A spin glass with local fields on the checkerboard lattice, repeating every 18 sites

The infinite checkerboard lattice consists of the integer points (x, y) with x + y odd, with metric R² = x² + y². Only symmetries that also keep the grid of points with x and y both even count. Spins σ = ±1 have H = −Σ J σσ′ − Σ η σ, with bonds on the pairs at R² = 2 and those at 4 with a grid point at their midpoint. The couplings have periods (6,0) and (0,6). A cell's sites are a (1,0), b (3,0), c (5,0), d (0,1), e (2,1), f (4,1), g (1,2), h (3,2), i (5,2), j (0,3), k (2,3), l (4,3), m (1,4), n (3,4), o (5,4), p (0,5), q (2,5), r (4,5). Two letters name a bond, which may cross into the next cell. Unless listed, J = 1 and η = 0.

Sample 1: J = −1 on bc, bf, cp, dg, ek, gj, jp, mp, mq; η = −1 on j, m; η = −2 on k; η = 2 on a, d, h, q.
Sample 2: J = −1 on bq, cd, cr, di, dp, eq, fi, hl, km, nq, nr; η = −1 on k, n; η = −2 on j, q; η = 2 on a, b, h.
Sample 3: J = −1 on cd, dg, dp, fl, ij, ln, nr; η = −1 on g, r; η = 1 on q; η = −2 on c; η = 2 on n.
Sample 4: J = −1 on ac, br, cf, cr, eg, fh, fi, lr; η = −1 on g, o; η = 1 on c, e; η = −2 on f, j, l; η = 2 on a, k, m.

Bound each sample's ground-state energy per cell, E₀, over all configurations of the infinite lattice.

Per cell, E = −S + 2W, where S is the sum of the strengths |J| and |η|, and W is that sum over the broken (positive) terms. A loop with a negative product of J, or a path [a…b] with a negative product of J and its two end fields, must break one of these terms. If such loops and paths are weighted so that those through each term add to at most its strength, their total weight is at most W. Those tried here repeat no letter, paths have at most 6 terms, and loops must close in the infinite lattice.

Sample 1 has S = 66. Its shortest candidates have 3 terms ([dj], [hk], [kq], acp, bcr, bfr, cdp, dgi, egk, ehk, gij, jop, kmq, mnq, mop), and the best weights give W ≥ 9. Breaking br, cp, dj, ek, gi, hk, kq, mq, op in every cell would pay for these, but gives adge no break. Allowing up to 4, 5 terms (45, 162 candidates) gives 11, 13.
The certificate puts weight 1 on bfr, cdp, ehk, mnq, mop, [kq], adge, [dij], giloj, [apjd], [acbq], [hlnk], [hgkm]. So E₀ ≥ −66 + 2·13 = −40.
Setting σ = +1 on the whole cell breaks bc, bf, cp, dg, ek, gj, jp, mp, mq, j, k, m (a single letter is a field), so W = 13 and E₀ = −40. The shortest loops and paths proved 69% of W. A ground state can break terms with spare strength only at zero density, and here these are ab, aq, be, cf, cr, eq, fh, fi, fl, hi, jm, lr, no, nr, or.

Sample 2 has S = 66. Its shortest candidates have 3 terms ([aq], [hk], [nq], abq, acd, adp, aeq, bcr, cfr, dgi, dij, fhi, fhl, fil, hil, kmn, kmq, knq, lnr, mnq, nor), and the best weights give W ≥ 10. Breaking ad, aq, cr, di, fh, hk, il, km, nq, nr in every cell would pay for these, but gives [apj] no break. Allowing up to 4, 5 terms (56, 175 candidates) gives 13, 15.
The certificate puts weight 1 on abq, acd, cfr, fhi, mnq, nor, gjmk, [hkq], [keq], aegdp, behlf, diloj, [brln], [bcpj], [hgij]. So E₀ ≥ −66 + 2·15 = −36.
Setting σ = −1 only on q breaks aq, cd, cr, di, dp, fi, hl, km, kq, mq, nr, j, k, n, so W = 15 and E₀ = −36. The shortest loops and paths proved 67% of W. Strength is spare on kn, mo, mp, op, a.

Sample 3 has S = 61. Its shortest candidates have 3 terms (acd, adp, dgi, dgj, dij, fhl, fil, gij, lno, nor), and the best weights give W ≥ 5. Breaking ad, dg, fl, ij, no in every cell would pay for these, but gives bqnr no break. Allowing up to 4, 5 terms (28, 105 candidates) gives 9, 10.
The certificate puts weight 1 on adp, dgj, fhl, nor, cdif, ijol, [caq], [gkn], bqnlr, [cpmn]. So E₀ ≥ −61 + 2·10 = −41.
Setting σ = +1 only on d breaks ad, di, dj, fl, ij, ln, nr, n, q, so W = 10 and E₀ = −41. The shortest loops and paths proved 50% of W. Strength is spare on ab, ae, bc, be, bf, cr, eg, eh, ek, eq, fr, gh, gi, hi, hk, jm, jp, km, kq, mo, mq, op, r.

Sample 4 has S = 70. Its shortest candidates have 3 terms ([ac], [gk], [jm], [mo], acd, acp, bcf, bfr, egh, egk, fhl, fil, lnr, lor), and the best weights give W ≥ 8. Breaking ac, bf, eg, fl, gk, jm, lr, mo in every cell would pay for these, but gives bqnr no break. Allowing up to 4 terms (69 candidates) gives 12.
The certificate puts weight 1 on acd, bcf, egh, fil, lor, [gk], [jm], [mo], bqnr, [apj], [fhl], [knl]. So E₀ ≥ −70 + 2·12 = −46.
Setting σ = −1 only on f, r breaks ac, bf, eg, fl, nr, or, g, j, l, o, so W = 12 and E₀ = −46. The shortest loops and paths proved 67% of W.

All this took 0.3 s, with the cell's loops and paths already listed.